Three charges in a plane: finding a lower bound with a short, complete proof

Particles 1 and 2 move in the xy plane with masses 1 and 2 and charges −1 and −1, around a fixed particle 3 of charge 4. The distances of 1 and 2 from 3 are a and b, and from each other u. Throughout, ∇² stands for Σ∇ᵢ²/mᵢ and ∇f·∇g for Σ∇ᵢf·∇ᵢg/mᵢ, summed over the moving particles. E is the ground-state energy. In units with ħ = 1, in which the Coulomb energy of unit charges at unit distance is 1,
  H = −∇²/2 + V, with V = −4/a − 4/b + 1/u.
A large variational calculation gives E ≈ −84.5708 (computed), and the continuum starts at −64. The task is to prove a lower bound without a basis set.

The configurations are |a − b| ≤ u ≤ a + b. The cosines of the triangle's angles at 1, 2 and 3 are c₁ = (a² + u² − b²)/(2au), c₂ = (b² + u² − a²)/(2bu) and c = (a² + b² − u²)/(2ab). The lowest state is unique and has no nodes, so it is a function of a, b and u. With Δ = ∇²,
  |∇a|² = 1, |∇b|² = 1/2, |∇u|² = 3/2, ∇a·∇b = 0, ∇a·∇u = c₁, ∇b·∇u = c₂/2, Δa = 1/a, Δb = 1/(2b), Δu = 3/(2u).

The local energy of φ = exp(−S) is
  W = Hφ/φ = V + ΔS/2 − |∇S|²/2.
For any state ψ of this form, integration by parts gives ⟨ψ|H − W|ψ⟩ = ∫|∇ψ − ψ∇φ/φ|²/2 ≥ 0, so E ≥ inf W (Barta's inequality). Here S must be finite inside the region. It may have cusps, but no kink across a surface, which would add a delta function to W. To be checked by hand, the proof must be short, so allow at most 60 terms in the numerator of W minus a constant, as one fraction in a, b and u. Limits are for ε → 0⁺. Proved bounds are rounded outwards.

A beam search adds simple terms to S one at a time, within that limit, with constants sized from the variational calculation. At each step it keeps up to three forms of S, judged by their gap to the computed E and the length of the numerator, and in all it tries about 120. The steps below retrace the winning form, and show in hindsight that all but the last fall short of the final bound. Each new term is compared with others that are picked afterwards, from those that do clearly worse, or from the best few of those that are too long for the search.

Start with S = αa + βb, for which
  W = (α − 8)/(2a) + (β − 16)/(4b) + 1/u − α²/2 − β²/4.
A search over simple configurations finds a few that bound inf W from above.
  At a = ε, b = 0.05 + ε, u = 0.05 (particle 1 at 3, in line on the same side of 3), εW tends to C₁ = α/2 − 4, which must not be negative.
  At a = 0.05, b = ε, u = 0.05 + ε (particle 2 at 3, in line on opposite sides of 3), εW tends to C₂ = β/4 − 4, which must not be negative.
  At a = 1/ε, b = 2/ε, u = 1/ε (both far away, in line on the same side of 3), W tends to W₁ = −α²/2 − β²/4.
So inf W ≤ W₁ + 14C₁ + 27C₂ = −α²/2 − β²/4 + 7α + 27β/4 − 164 = −1503/16 − (α − 7)²/2 − (2β − 27)²/16. Whatever the coefficients, that is at most −93.9.

Some candidates for a term γf, with all the coefficients optimized (computed):
  f | terms in the numerator | best γ | inf W
  ln(0.05 + a² + b² + u²) | 40 | no gain (meaning under about 1% of what is left to gain)
  ln(0.2 + a² + u²) | 31 | no gain
  ab/(a + b) | 16 | 0.73 | −91.5
  b(u − a)/(0.2 + a + u) | 87 | no gain
  (a − b)²/(0.1 + u) | 88 | no gain
Another candidate within the limit, ab/(a + b + u), does better at this step. But the winning form has f = ab/(a + b), for which Δf = (a − b)(a³ − 2b³)/(2ab(a + b)³), so that S = αa + βb + γab/(a + b).
The optimum has α ≈ 7.42, β ≈ 15.3 and γ ≈ 0.730. To leave room to round the coefficients, aim for E ≥ −92. No short proof of that is found, so settle for E ≥ −93.

Round the coefficients to fractions one at a time, optimizing the rest again. Repeat with larger denominators, and keep the shortest proof found. With S = 38a/5 + 77b/5 + 3ab/(5(a + b)),
  ∂S/∂a = 38/5 + 3b/(5(a + b)) − 3ab/(5(a + b)²) = (38a² + 76ab + 41b²)/(5(a + b)²)
  ∂S/∂b = 77/5 + 3a/(5(a + b)) − 3ab/(5(a + b)²) = (80a² + 154ab + 77b²)/(5(a + b)²)
  ∂S/∂u = 0
  ΔS = 38/(5a) + 77/(10b) + 3a/(10b(a + b)) + 3b/(5a(a + b)) − 9a/(10(a + b)²) − 9b/(5(a + b)²) + 9ab/(5(a + b)³)
Multiply W + 93 by D = 100abu(a + b)⁴, which is positive, one part at a time:
  D(V + 93) = 100a⁵b − 400a⁵u + 400a⁴b² − 2000a⁴bu + 600a³b³ − 4000a³b²u + 400a²b⁴ − 4000a²b³u + 100ab⁵ − 2000ab⁴u − 400b⁵u + 9300a⁵bu + 37200a⁴b²u + 55800a³b³u + 37200a²b⁴u + 9300ab⁵u
  DΔS/2 = 400a⁵u + 1920a⁴bu + 3815a³b²u + 3790a²b³u + 1905ab⁴u + 410b⁵u
  D|∇S|²/2 = 2abu(38a² + 76ab + 41b²)² + abu(80a² + 154ab + 77b²)²
    = 9288a⁵bu + 36192a⁴b²u + 53820a³b³u + 36180a²b⁴u + 9291ab⁵u
  N = D(W + 93) = 100a⁵b + 400a⁴b² − 80a⁴bu + 600a³b³ − 185a³b²u + 400a²b⁴ − 210a²b³u + 100ab⁵ − 95ab⁴u + 10b⁵u + 12a⁵bu + 1008a⁴b²u + 1980a³b³u + 1020a²b⁴u + 9ab⁵u
Take out factors that can't be negative in any configuration:
  N = 5ab(16a³ + 37a²b + 42ab² + 19b³)(a + b − u) + 20a⁵b + 135a⁴b² + 205a³b³ + 95a²b⁴ + 5ab⁵ + 10b⁵u + 12a⁵bu + 1008a⁴b²u + 1980a³b³u + 1020a²b⁴u + 9ab⁵u
In the final forms, every term is a product of squares and of factors that are nonnegative in the allowed ranges, so W ≥ −93 everywhere, and E ≥ −93.